A moment bootstrap for the t–J model on the dimerized chain at n = 2/3

Spin-½ electrons move on an infinite one-dimensional lattice with sites A and B in each cell, and the operators c are projected so that no site is doubly occupied. Each cell's bonds, with the far end's cell offset in brackets, are of two types:
  α (strong): A–B, with t = 1, J = 0.4
  β (weak): B–A(1), with t = 0.7, J = 0.2
Each site has two bonds.

  H = Σ_bonds [−t T_ij + J(S_i·S_j − (1/4) n_i n_j)],

with T_ij = Σ_σ (c†_iσ c_jσ + h.c.), n_i = n_i↑ + n_i↓ and S_i the spin at i. There are n = 2/3 electrons per site, or 4/3 per cell, and e is the ground-state energy per site. Which families of operators raise the lower bound on e most?

Bounds on e are rounded outwards (lower ones down, upper ones up). Gaps and percentages come from the rounded bounds.

For any operators O_a, the matrix ⟨O_a† O_b⟩ is positive semidefinite. The expectation values (moments) of a ground state averaged over the symmetries of H obey this. So the least energy of all symmetric moments that do, and that have the given density, is a lower bound, which a sum of squares certifies. Sites are named by position, so B1 is site B of cell 1. The equation of motion
  [c↑(A1), H] = −0.7 c↑(B0) − c↑(B1) − 0.05 n(B0) c↑(A1) + 0.1(S(B0)·σ c(A1))↑ + 0.35 n(A1) c↑(B0) − 0.7(S(A1)·σ c(B0))↑ − 0.1 n(B1) c↑(A1) + 0.2(S(B1)·σ c(A1))↑ + 0.5 n(A1) c↑(B1) − (S(A1)·σ c(B1))↑
suggests which O to try, with σ the Pauli matrices.

Positive density matrices on single bonds, kept throughout, give e ≥ −0.6667. At that optimum the amplitudes g = ⟨c†_i↑ c_j↑⟩ around a site have Σg² = 2 × 0.167² ≈ 0.056, within Pauli's limit ⟨n↑⟩(1 − ⟨n↑⟩) = 0.333 × 0.667 ≈ 0.222. Operators are taken from windows: those of radius 0 to 8, counted in bonds, around the site A0 hold 1, 3, 5, 7, …, 15 and 17 sites. Taking as O every c_i and c†_i in the largest window gains nothing at this precision. That optimum has Σg² = 2 × 0.167² ≈ 0.056. The site is empty, spin up or spin down with probabilities 0.333, 0.3335 and 0.3335, and Cauchy–Schwarz limits Σg² to 0.333 × 0.3335 ≈ 0.111.

Upper bounds come from trial states. Uncorrelated sites, filled at random, have energy −1/30. A Fermi sea with one fixed spin direction on each site (a net spin of 0.33 per site) gives e ≤ −0.4723. Matrix-product states of bond dimension 16, 40 and 100 give e ≤ −0.5502, −0.5511 and −0.5513. A gap is the distance from a lower bound to −0.5513, relative to the energy −1/30 + 0.5513 ≈ 0.5180 gained over the uncorrelated sites.

Each round now tries every remaining family and keeps the best. One-site operators fill the window of radius 6, and the others that of radius 5, which has 10 bonds. Here a pair i, j is a bond; a triple i, j, k is any three connected sites; l is two bonds from i; ñ_i = n_i − 2/3. Adjoints and all spin components are included. The 4-site ρ is the density matrix of the sites A0 B0 A1 B1. A ground state also has ⟨[H, O]⟩ = 0, which is tried for number-conserving O of low degree whose equation needs no new moments. Each entry is the rise of the rounded lower bound, in percent of the distance 0.1154 from −0.6667 to the upper bound, and 0 stands for anything under 0.05.
family | new moments at first | round 1 | round 2 | round 3
{n_i, S_i, c†_i c_j} | 122 | 57.5 | 14.8 | kept
c_i c_j | 26 | 0 | 0.1 | 0
ñ_i c_j | 89 | 0 | 2.9 | 0.4
S_i c_j | 130 | 68.8 | 8.2 | 1.2
S_i S_j | 38 | 0 | 0 | 2.8
ñ_i ñ_j | 14 | 0 | 0 | 0
ñ_i ñ_j c_k | 162 | 0 | 1.5 | 0
ñ_i c_l | 84 | 0 | 0.3 | 0
S_i c_l | 122 | 0 | 2.8 | 0.4
4-site ρ | 56 | 69.2 | kept | kept
⟨[H, O]⟩ = 0 | 0 | no equations | no equations | 0.2
Once 4-site ρ is in, the gain from ñ_i c_j grows from 0% to 2.9%. Once {n_i, S_i, c†_i c_j} is in, the gain from S_i S_j grows from 0% to 2.8%. Most of what S_i c_j offered in round 1 is also supplied by 4-site ρ. Most of what {n_i, S_i, c†_i c_j} offered in round 1 is also supplied by 4-site ρ.

In the ladder each row adds to those above it. The last columns are some uncertified means at one optimum. Sums and limits use their unrounded values.
added | moments | largest matrix | seconds for this solve alone | lower bound | gap | T_ij on α | S_i·S_j on α | T_ij on β | S_i·S_j on β | n_i n_j on β | Σg² | its Cauchy–Schwarz limit
bonds only | 7 | 2 | <0.1 | −0.6667 | 22% | 0.667 | −0.250 | 0.667 | −0.250 | 0.333 | 0.056 | 0.111
c_i | 29 | 17 | <0.1 | −0.6667 | 22% | 0.667 | −0.250 | 0.667 | −0.250 | 0.333 | 0.056 | 0.111
4-site ρ | 85 | 17 | <0.1 | −0.5868 | 6.9% | 0.595 | −0.198 | 0.581 | −0.197 | 0.361 | 0.043 | 0.111
{n_i, S_i, c†_i c_j} | 191 | 34 | <0.1 | −0.5697 | 3.6% | 0.599 | −0.219 | 0.515 | −0.185 | 0.382 | 0.039 | 0.111
S_i S_j | 271 | 44 | 0.1 | −0.5665 | 2.9% | 0.605 | −0.209 | 0.506 | −0.176 | 0.383 | 0.039 | 0.111
all the others at once | 1543 | 120 | 4 | −0.5632 | 2.3% | 0.601 | −0.200 | 0.510 | −0.167 | 0.380 | 0.039 | 0.111

From the bound −0.5665 after round 3, leaving out {n_i, S_i, c†_i c_j} costs 0.0203; 4-site ρ costs 0.0129; S_i S_j costs 0.0032; c_i costs next to nothing.

The gap 0.0119 of the best bound splits among the terms of H by the difference of their uncertified means:
term | coefficient per site | mean in the bound | in the best trial state | part of the gap
T_ij on α bonds | −0.5 | 0.6012 | 0.5909 | 0.0052
S_i·S_j on α bonds | 0.2 | −0.2003 | −0.1925 | 0.0016
n_i n_j on α bonds | −0.05 | 0.3549 | 0.3600 | −0.0003
T_ij on β bonds | −0.35 | 0.5103 | 0.4980 | 0.0043
S_i·S_j on β bonds | 0.1 | −0.1668 | −0.1548 | 0.0012
n_i n_j on β bonds | −0.025 | 0.3798 | 0.3849 | −0.0001

Result: −0.5632 ≤ e ≤ −0.5513, a gap of 2.3%. The best mean-field energy found, −0.4723, is too high by 0.0790 to 0.0909.